How much charge puts NLi⁹⁺'s 1sσ level at −50?

An electron in ℝ³ has H = −½Δ − λ(7/r_A + 3/r_B) in atomic units, with A and B fixed 0.3 apart. 1sσ is the lowest level with axial angular momentum 0. We enclose the coupling λ at which its energy is −50.

Bounds are rounded outwards (lower ones down, upper ones up), and the denominator ⟨P·WP⟩ is rounded down. Gaps come from the printed bounds.

Put ξ = (r_A+r_B)/0.3, η = (r_B−r_A)/0.3 and ψ = e^(−1.5ξ)P(ξ,η). Times 2r_Ar_B, the equation becomes LP = λWP, with W = 3ξ + 1.2η ≥ 1.8 and
LP = −(ξ²−1)(P_ξξ − 3P_ξ) − 2ξ(P_ξ − 1.5P) − (1−η²)(P_ηη − 2.25P) + 2ηP_η.
L is symmetric for the weight e^(−3ξ), under which ξ and η are independent, with ⟨ξ⟩ = 4/3, ⟨ξ²⟩ = 17/9, ⟨ξ³⟩ = 26/9, ⟨ξ⁴⟩ = 131/27, ⟨η²⟩ = 1/3, ⟨η⁴⟩ = 1/5, ⟨η⁶⟩ = 1/7, ⟨η⁸⟩ = 1/9 and ⟨η¹⁰⟩ = 1/11.

λ is the lowest eigenvalue of this problem, and Temple's bound needs a floor ρ under the second. The values of 1/λ are the eigenvalues of the attraction relative to −½Δ + 50. For one charge Z they are (1/10)Z times 1 (once), 1/2, 1/3, …, from hydrogen's levels at m = 0. By Weyl's inequality, the sum's second is at most A's second plus B's first. So 1/λ₂ ≤ (7/10)(1/2) + (3/10)(1), and ρ = 20/13 will do. Adding the two top ones already gives λ ≥ 1.

L acts as
L(1) = 2.25 + 3ξ − 2.25η²,
L(η) = 4.25η + 3ξη − 2.25η³,
L(η²) = −2 + 8.25η² + 3ξη² − 2.25η⁴,
L(η³) = −6η + 14.25η³ + 3ξη³ − 2.25η⁵,
L(ξ) = −3 + 0.25ξ + 6ξ² − 2.25ξη²,
so P = 8 + ξ + 8η + 6η² + 2η³ has LP = 3 + 24.25ξ + 22η + 6ξ² + 24ξη + 31.5η² + 15.75ξη² + 10.5η³ + 6ξη³ − 13.5η⁴ − 4.5η⁵ and WP = 24ξ + 9.6η + 3ξ² + 25.2ξη + 9.6η² + 18ξη² + 7.2η³ + 6ξη³ + 2.4η⁴.
Then ⟨P·LP⟩/⟨P·WP⟩ ≈ 918.294/743.866, the mean, is between 1.2344 and 1.2345, so λ ≤ 1.2345. The residual f = LP − 1.23WP is
3 − 5.27ξ + 10.192η + 2.31ξ² − 6.996ξη + 19.692η² − 6.39ξη² + 1.644η³ − 1.38ξη³ − 16.452η⁴ − 4.5η⁵.
Averaged over η, f² is about 72.514 − 147.24ξ + 107.82ξ² − 34.188ξ³ + 5.3361ξ⁴, and its exact coefficients give ⟨f²⟩ ≤ 6.99. The variance is at most ⟨f²/W⟩/⟨P·WP⟩, and W ≥ 1.8 puts that under 6.99/(1.8×743.866) ≤ 0.00523. Temple's bound, mean − variance/(ρ − mean), is λ ≥ 1.2344 − 0.00523/(20/13 − 1.2345) ≥ 1.217.

Goerisch's device recovers what W ≥ 1.8 wastes: for any polynomial w, ⟨f²/W⟩ ≤ 2⟨fw⟩ − ⟨Ww²⟩ + ⟨(f−Ww)²⟩/1.8. From 3.89 at w = 0, the best w of degrees (0,1) in ξ and η gives 3.00 (λ ≥ 1.2211), (1,2) gives 2.14 (λ ≥ 1.2249), (1,4) gives 1.49 (λ ≥ 1.2278), (2,6) gives 1.35 (λ ≥ 1.2284) and (4,8) gives 1.33 (λ ≥ 1.2285).

At w = 0, dropping any term but the 8 from 8 + ξ + 8η + 6η² + 2η³ leaves [0.71, 1.33] without 8η, [0.80, 1.27] without 6η², [1.171, 1.240] without 2η³ and [1.206, 1.235] without ξ.

Lehmann's method maximizes Temple's bound over all P of given degrees in ξ and η, still with ρ = 20/13. The small w has the same degrees as P, and the large w, which the gap refers to, one more in ξ and two more in η. Each row raises whichever degree turns out to help more.
degrees | λ ≥ (small w) | λ ≥ (large w) | λ ≤ | gap/λ | time
(0,0) | 0.190 | 0.814 | 1.375 | 46% | 1 ms
(0,1) | 0.873 | 1.072 | 1.270 | 16% | 2 ms
(0,2) | 1.171 | 1.204 | 1.238 | 2.8% | 3 ms
(0,3) | 1.210 | 1.224 | 1.235 | 0.89% | 4 ms
(1,3) | 1.2282 | 1.2306 | 1.2332 | 0.21% | 10 ms
(1,4) | 1.23209 | 1.23259 | 1.23298 | 0.032% | 20 ms
(2,4) | 1.23272 | 1.23283 | 1.23295 | 0.0097% | 40 ms
(2,5) | 1.232886 | 1.232920 | 1.232946 | 0.0021% | 50 ms
(3,5) | 1.2329333 | 1.2329390 | 1.2329441 | 0.00041% | 0.1 s

By scaling, charges 7 and 3 at the distance 0.3λ have the energy (−50)/λ². By the virial theorem, distance times energy falls as they part, so NLi⁹⁺ at 0.3 has 1sσ above (−50)/1.232939 ≥ −40.56.